Zero-point energy of ⁹Be¹³⁰Te from local energies

The ¹Σ⁺ state of ⁹Be¹³⁰Te, not rotating, is modelled in cm⁻¹ on the whole line by

H = −3.921 d²/dx² + V, V = 30320y² + 100y³ + 600y⁴, y = 1 − e⁻ˣ < 1.

Here x = 1.4(r − 2.109) for a bond length r in Å, and the reduced mass 8.4275 u gives the kinetic coefficient K = 3.921. V was fitted to CCSD(T)/def2-TZVPP energies from 1.82 to 2.50 Å (rms error 8 cm⁻¹ about its unrounded minimum) and made to keep a single well outside that range; the rounded numbers define H.

Enclose the lowest eigenvalue E₀, and test the spectroscopic formulas for ⁹Be¹³⁰Te against it. All claims are about this model, not about experiment.

Bounds, including any figure marked "at least", are rounded outwards (lower ones down, upper ones up). Slacks and percentages come from the printed numbers.

Expanding, V = 30320(x² − 0.9967x³ + 0.5982x⁴ + …). Perturbation theory then gives levels Y₀₀ + ωₑ(v + ½) − ωₑxₑ(v + ½)², with ωₑ = 2√(3.921·30320) = 689.593271, ωₑxₑ = 3.785293 and Dunham's constant Y₀₀ = 0.027471.

A Morse curve D(y − η)² has levels (2v + 1)√(KD)(1 − η) − K(v + ½)². With D = 30323 and η = −1×10⁻⁵, V minus that curve is about −3.032×10⁻⁶ − 0.6065y − 3y² + 100y³ + 600y⁴, which is at least −0.022 (lowest at y = 0.046). So

E₀ ≥ √(3.921·30323)·1.00001 − 3.921/4 − 0.022 ≥ 343.814.

For A = d/dx + W(y), H = K A†A + U with U = V − KW² + K(1 − y)dW/dy, so E₀ ≥ min U. A linear W repeats the Morse comparison. A term wy² in W would cancel the 100y³ at w ≈ 0.145, and keeps U bounded below for |w| < √(600/3.921) = 12.4. Take

W = −0.49835 + 87.945y + 0.145y²,
U ≈ 343.8586 − 0.0008567y − 6.851y² − 0.00138y³ + 599.9y⁴.

U has minima 343.8391 at y = −0.076 and 343.8389 at y = 0.076, so E₀ ≥ 343.838. That removes 38% of the Morse bound's slack. It is still 0.040 under the best upper bound below, 343.8775442. In an uncertified grid solution the discarded K⟨A†A⟩ accounts for 1.2×10⁻⁵ cm⁻¹, and the rest is the mean of U above the bound.

From above, take φ = exp(−87.5x − 88e⁻ˣ). Integrating by parts, 176⟨yⁿ⁺¹⟩ = (1 − n)⟨yⁿ⟩ + n⟨yⁿ⁻¹⟩, so ⟨y⟩ = 0.005682, ⟨y²⟩ = 0.005681818182, ⟨y³⟩ = 3.2283×10⁻⁵ and ⟨y⁴⟩ = 9.64823×10⁻⁵. The kinetic energy is 3.921·87.5/2, and

E₀ ≤ ⟨H⟩ ≈ 171.5437500 + 172.2727273 + 0.0032283 + 0.0578894, at most 343.877595.

The local energy Hφ/φ ≈ 344.068 − 44.22y² + 100y³ + 600y⁴ has variance σ² = 0.069397. Also V ≥ 30300y², which puts E₁ above 1025. Temple's inequality, E₀ ≥ ⟨H⟩ − σ²/(E₁ − ⟨H⟩), then lowers ⟨H⟩ by 0.069397/(1025 − 343.877595) ≈ 0.0001019, to E₀ ≥ 343.877493.

Now multiply φ by a polynomial F(y). Any positive ψ gives Barta's bound E₀ ≥ min Hψ/ψ, which is the factorization with W = −ψ′/ψ; a linear program chooses F for it. Temple's bound uses the F of lowest energy (Ritz's). Each slack is the distance below 343.8775442, relative to the anharmonic shift |E₀ − ωₑ/2| = 0.919.

degree ≤ | Barta | slack | Temple | slack | Ritz (upper) | time
0 | 342.06 | 198% | 343.877493 | 0.0056% | 343.877595 | 100 ms
2 | 343.829 | 5.3% | 343.877532 | 0.0013% | 343.8775494 | 400 ms
4 | 343.835 | 4.6% | 343.8775438 | 4.4×10⁻⁵% | 343.8775443 | 400 ms
6 | 343.87681 | 0.080% | 343.8775441 | 1.1×10⁻⁵% | 343.8775442 | 700 ms
8 | 343.877531 | 0.0014% | 343.8775441 | 1.1×10⁻⁵% | 343.8775442 | 1.2 s

Barta's certificate for degree ≤ 6 is F = 1 − 0.0015346y + 0.024346y² − 0.02893y³ − 0.24y⁴ − 0.1827y⁵. Its local energy dips to 343.876825 at y = −0.147, 343.876816 at y = −0.008 and 343.876828 at y = 0.118, while φ has an rms width of 0.075 in y. Sturm's theorem shows that neither F nor (H − 343.87681)(Fφ)/φ has a root with y ≤ 1.

Barta's bound passes Temple's for φ alone at degree 8. For ⁹Be¹³⁰Te the best enclosure is 343.8775441 ≤ E₀ ≤ 343.8775442 cm⁻¹. Hence ωₑ/2 = 344.797 is too high by at least 0.91, ωₑ/2 − ωₑxₑ/4 = 343.8503 is too low by at least 0.027 and ωₑ/2 − ωₑxₑ/4 + Y₀₀ = 343.877783 is too high by at least 0.00023.

Gaps and ratios use the printed bounds unless stated. Intermediate decimals and uncertified values are each rounded from full precision, but the tested formulas use the printed constants. The final lower bound is the table's at degree 6, and the worked certificates are lower rungs.